Five neutrons in the 0j15/2 shell with a Gaussian force: bounds on the lowest I = 9/2 level

Five neutrons occupy one j = 15/2 orbit, a finite basis of 16 states. In MeV,
H = −2 n₀ − 1.04 n₂ − 0.44 n₄ − 0.2 n₆ − 0.05 n₈ + 0.07 n₁₀ + 0.21 n₁₂ + 0.34 n₁₄,
where n_J counts the pairs of angular momentum J = 0, 2, …, 14. The pair energies come, scaled and rounded, from an attraction ∝ exp(−r²/μ²) in even partial waves, and a repulsion half as strong in odd ones, with μ = 1 in units of the oscillator length. Bound E, the lowest of the nine levels with total spin I = 9/2.

Bounds are rounded outwards (lower ones down, upper ones up), and the certificate's collected terms down. Gaps and percentages come from the printed numbers.

⟨H⟩ depends only on the mean n_J ≥ 0, so minimizing it under any conditions that every state obeys bounds E from below. There are 5·4/2 = 10 pairs, so E ≥ 10·(−2) = −20. Written as a sum over pairs, I² fixes X = 6 n₂ + 20 n₄ + 42 n₆ + 72 n₈ + 110 n₁₀ + 156 n₁₂ + 210 n₁₄ at I(I + 1) + 5·3·j(j + 1) = 99/4 + 3825/4 = 981. These sum rules give −9.07, at n₀ = 373/70 and n₁₄ = 327/70.

The square of the rank-k multipole operator (k = 2, …, 15) can't be negative. Recoupled into pairs, it is G_k = 5 + 2 Σ R_k(J) n_J ≥ 0, with R_k(J) = −16{15/2 15/2 J; 15/2 15/2 k} (a 6j symbol). With v particles unpaired (the seniority), the quasi-spin Casimir gives n₀ = (5 − v)(13 − v)/32. The levels divide into 2 with v = 3 and 7 with v = 5, so n₀ ≤ 5/8.

Of these 15 inequalities the minimum violates eight. Each step imposes the violated one that raises the bound most. Only the closest runners-up are named, and bounds come from the unrounded minima.
1. G₁₅ ≈ 5 − 2 n₀ − 1.3725 n₂ − 0.5635 n₄ − 0.1342 n₆ − 0.0175 n₈ − 0.0011 n₁₀ − 3×10⁻⁵ n₁₂ − 2×10⁻⁷ n₁₄ is −5.66 there. Imposing G₁₅ ≥ 0 gives E ≥ −4.07, at n₀ ≈ 2.462, n₈ ≈ 4.362 and n₁₄ ≈ 3.176. In its place, n₀ ≤ 5/8 would give −4.75, G₃ (which was −8.3) would give −5.14 and G₇ (which was −7.2) would give −5.88.
2. Imposing n₀ ≤ 5/8 gives E ≥ −3.02, at n₀ = 5/8, n₂ ≈ 2.69, n₈ ≈ 3.18 and n₁₄ ≈ 3.50. In its place, G₁₃ (which was −2.1) would give −3.94, G₅ (which was −5.1) would give −4.01 and G₁₁ (which was −0.80) would give −4.04.
3. G₅ = 5 − (25194 n₀ + 9386 n₂ − 8758 n₄ − 7462 n₆ + 6738 n₈ + 4914 n₁₀ − 9438 n₁₂ + 11154 n₁₄)/12597 is −3.1 there. Imposing G₅ ≥ 0 gives E ≥ −3.02, at n₀ = 5/8, n₂ ≈ 2.455, n₆ ≈ 2.825, n₈ ≈ 0.08920 and n₁₄ ≈ 4.006.
4. G₃ = 5 − (881790 n₀ + 642694 n₂ + 194470 n₄ − 236642 n₆ − 400722 n₈ − 164970 n₁₀ + 294294 n₁₂ + 248430 n₁₄)/440895 is −0.49 there. Imposing G₃ ≥ 0 gives E ≥ −2.89, at n₀ = 5/8, n₂ ≈ 2.31, n₆ ≈ 2.77, n₈ ≈ 0.371 and n₁₄ ≈ 3.92.
Now all 15 hold, and G₁₅ is no longer tight. For a certificate, subtract the conditions with rounded multipliers, collect terms, and give all 10 pairs the lowest coefficient:
H ≥ H − 0.6624 (5/8 − n₀) − 0.102 G₅ − 0.2491 G₃ − 0.005743 (X − 981)
≥ 3.4643 − 0.6354 n₀ − 0.6354 n₂ − 0.5160 n₄ − 0.6354 n₆ − 0.6354 n₈ − 0.6152 n₁₀ − 0.5961 n₁₂ − 0.6354 n₁₄
≥ 3.4643 − 10·0.6354 ≥ −2.89.
Leaving out one group at a time, the linear program falls to −4.75 without the odd-rank G_k and to −3.68 without seniority, and can spare the even-rank G_k.

Trial states in this sector bound E from above. One of greatest G₂, with n_J ≈ 0.12, 1.27, 1.54, 1.21, 1.09, 1.53, 0.66, 2.58, gives E ≤ −1.40. The best I = 9/2 vector in 170 determinants (40 ms), with n_J ≈ 0.30, 1.44, 0.70, 0.54, 1.26, 2.26, 2.57, 0.93, gives E ≤ −1.55. The best vector's excess of 1.34 MeV over −2.89 comes from the certificate's terms (multiplier times value in the unrounded state), led by 0.2491·2.05 for G₃ (38%), 0.102·3.69 for G₅ (28%), 0.6624·0.330 for (5/8 − n₀) (16%), 0.0393·2.57 for n₁₂ (8%) and 0.1194·0.704 for n₄ (6%).

For O of the form a†a†a† (T1) or a†a†a (T2), the three-body terms of O†O + OO† ≥ 0 cancel, which leaves 40 matrix conditions on the n_J, of size ≤ 8. Step 4 violates 19, above all T2 at rank 9/2. That one implies −82 n₀ − 22 n₂ + 90 n₄ + 63 n₆ + 17 n₁₀ + 106 n₁₂ − 56 n₁₄ ≥ 0, where step 4 has −147, and this cut alone gives −2.79. With all 40, a minimum (uncertified) has n_J ≈ 0.63, 1.82, 0.54, 1.30, 1.08, 0.80, 1.22, 2.61.
conditions | E ≥ | gap | time
sum rules | −9.07 | 440% | <1 ms
linear program | −2.89 | 78% | 1 ms
+ T1 | −2.89 | 78% | 30 ms
+ T2 | −2.50 | 56% | 60 ms
Gaps to the upper bound are shares of the 1.71 MeV of binding below 0.16, the mean energy of all states. So −2.50 ≤ E ≤ −1.55 MeV, with the lower bound from the T2 row, whose own certificate isn't printed.

Nearby spins have these numbers of levels, two lower bounds and upper bound.
I | levels | linear program | + T1, T2 | E ≤
1/2 | 2 | −2.62 | −2.10 | −0.98
3/2 | 4 | −3.01 | −2.61 | −1.30
5/2 | 6 | −2.99 | −2.59 | −1.33
7/2 | 8 | −2.95 | −2.55 | −1.45
9/2 | 9 | −2.89 | −2.50 | −1.55
11/2 | 11 | −2.83 | −2.45 | −1.90
13/2 | 11 | −2.76 | −2.38 | −2.19
15/2 | 13 | −3.18 | −3.01 | −2.71
The ground state lies at or below −2.71. Run on all 27 possible spins, listed or not, the linear program leaves 3/2 ≤ I ≤ 15/2 for it, the least bound among the rest being −2.62 at I = 1/2. Adding T1 and T2 proves that I = 15/2, the least bound among the rest being −2.61 at I = 3/2.